Three spinless fermions in a row of four wells, in one dimension

Three spinless fermions (ħ = m = 1) move in the continuum on the whole line, in the potential v(x) = −6 exp(−(x + 3)²) − 6.5 exp(−(x + 1)²) − 6 exp(−(x − 1)²) − 6 exp(−(x − 3)²). They have the Gaussian repulsion w(r) = 2 exp(−4r²). E is the lowest level, and E′ the second level.

Bounds, including those on v, orbital energies and Onsager's cost, are rounded outwards (lower ones down, upper ones up). Gaps come from the printed numbers.

Cutting the line at ±6 with Neumann conditions can only lower E, and v ≥ −0.001 outside. With one, two or three particles out there, their repulsion dropped and the rest bounded as below, the energy is at least −10.753 − 0.001 = −10.754, −5.594 − 2 × 0.001 = −5.596 or −3 × 0.001 = −0.003. So a lower bound for |x| < 6 holds on the whole line, up to −10.754.

Inside the cuts, orbitals 1 to 5 have energies of at least −5.5940, −5.1709, −4.8077, −4.6050, −3.4349. Dropping w gives E ≥ −5.5940 − 5.1709 − 4.8077 = −15.5726.

Onsager: w is positive definite, so the three particles with countercharges 0.4, 0.5, 0.4 and 0.3 at −3, −1, 1 and 3 have energy ≥ 0, self-terms included. In place of their repulsion, v gains 0.4w(|x + 3|) + 0.5w(|x + 1|) + 0.4w(|x − 1|) + 0.3w(|x − 3|), at a cost of ½(3 + 0.4² + 0.5² + 0.4² + 0.3²)w(0) + 0.52w(2) + 0.31w(4) + 0.12w(6) ≤ 3.661. The new levels inside the cuts give E ≥ −5.093 − 4.770 − 4.400 − 3.661 = −17.924, worse than dropping w.

A preliminary trial state gives E ≤ −15.52. Bazley's inequality w ≥ P[P(w + c)⁻¹P]⁻¹P − c holds for any projection P and shift c > 0. If P keeps the orbital products with energy under the cutoff −15.52 + 3c, all others stay at or above −15.52, and a finite matrix gives the bound. Projected singly, the pairs in the orbitals (1,2,3), even or odd under exchange, would trade means for harmonic means:
pair | number | ⟨w⟩ | 1/⟨1/(w + 0.15)⟩ − 0.15
(1,2) odd | 1 | 0.145 − 0.131 ≈ 0.014 | 0.004
(1,3) odd | 1 | 0.133 − 0.112 ≈ 0.021 | 0.006
(2,3) odd | 1 | 0.144 − 0.128 ≈ 0.016 | 0.004
First order is about −15.5726 + 0.014 + 0.021 + 0.016 ≈ −15.522. The cutoff −15.07 keeps two states and gives −15.558. The best trial state's main configurations in the first eight orbitals have these uncertified weights.
orbitals | energy | in that matrix's lowest state | in the best trial state
(1,2,3) | −5.5940 − 5.1709 − 4.8077 = −15.5726 | 1.0000 | 0.9976
(1,3,4) | −5.5940 − 4.8077 − 4.6050 = −15.0067 | left out | 0.0010
(1,2,5) | −5.5940 − 5.1709 − 3.4349 = −14.1998 | left out | 0.0005
all others | – | under 0.0005 | 0.0009

Rayleigh–Ritz with walls at ±6 gives upper bounds, and gaps are relative to w's effect, 0.0457.
c | cutoff | Neumann states | lower | upper | gap | time
0.15 | −15.07 | 2 | −15.558 | −15.521 | 81% | 0.096 s
0.5 | −14.02 | 5 | −15.547 | −15.523 | 53% | 90 ms
1 | −12.52 | 15 | −15.539 | −15.524 | 33% | 90 ms
2 | −9.52 | 56 | −15.5328 | −15.5254 | 16% | 0.12 s
3 | −6.52 | 143 | −15.5301 | −15.5260 | 9.0% | 0.16 s
7 | 5.48 | 870 | −15.52742 | −15.52687 | 1.2% | 0.91 s
With fewer states, Neumann cuts at ±4 give −15.656 inside and −12.990 outside, and walls there give −15.428. Neumann cuts at ±5 give −15.529 inside and −10.863 outside, and walls there give −15.526. Altogether −15.52742 ≤ E ≤ −15.52687.

The same method encloses the other states.
state | bound without w (inside the cuts) | main orbitals and weight | lower | upper | minus E
second level | −15.3699 | (1,2,4), over 99% | −15.32213 | −15.32157 | [0.20474, 0.20585]
third level | −15.0067 | (1,3,4), over 99% | −14.96308 | −14.96252 | [0.56379, 0.56490]

Other repulsions give:
w | E | E′ − E
0.2 exp(−4r²) | [−15.56746, −15.56743] | [0.20288, 0.20295]
0.5 exp(−4r²) | [−15.56021, −15.56008] | [0.20309, 0.20336]
exp(−4r²) | [−15.54879, −15.54835] | [0.20339, 0.20428]
3 exp(−4r²) | [−15.5097, −15.5070] | [0.2042, 0.2098]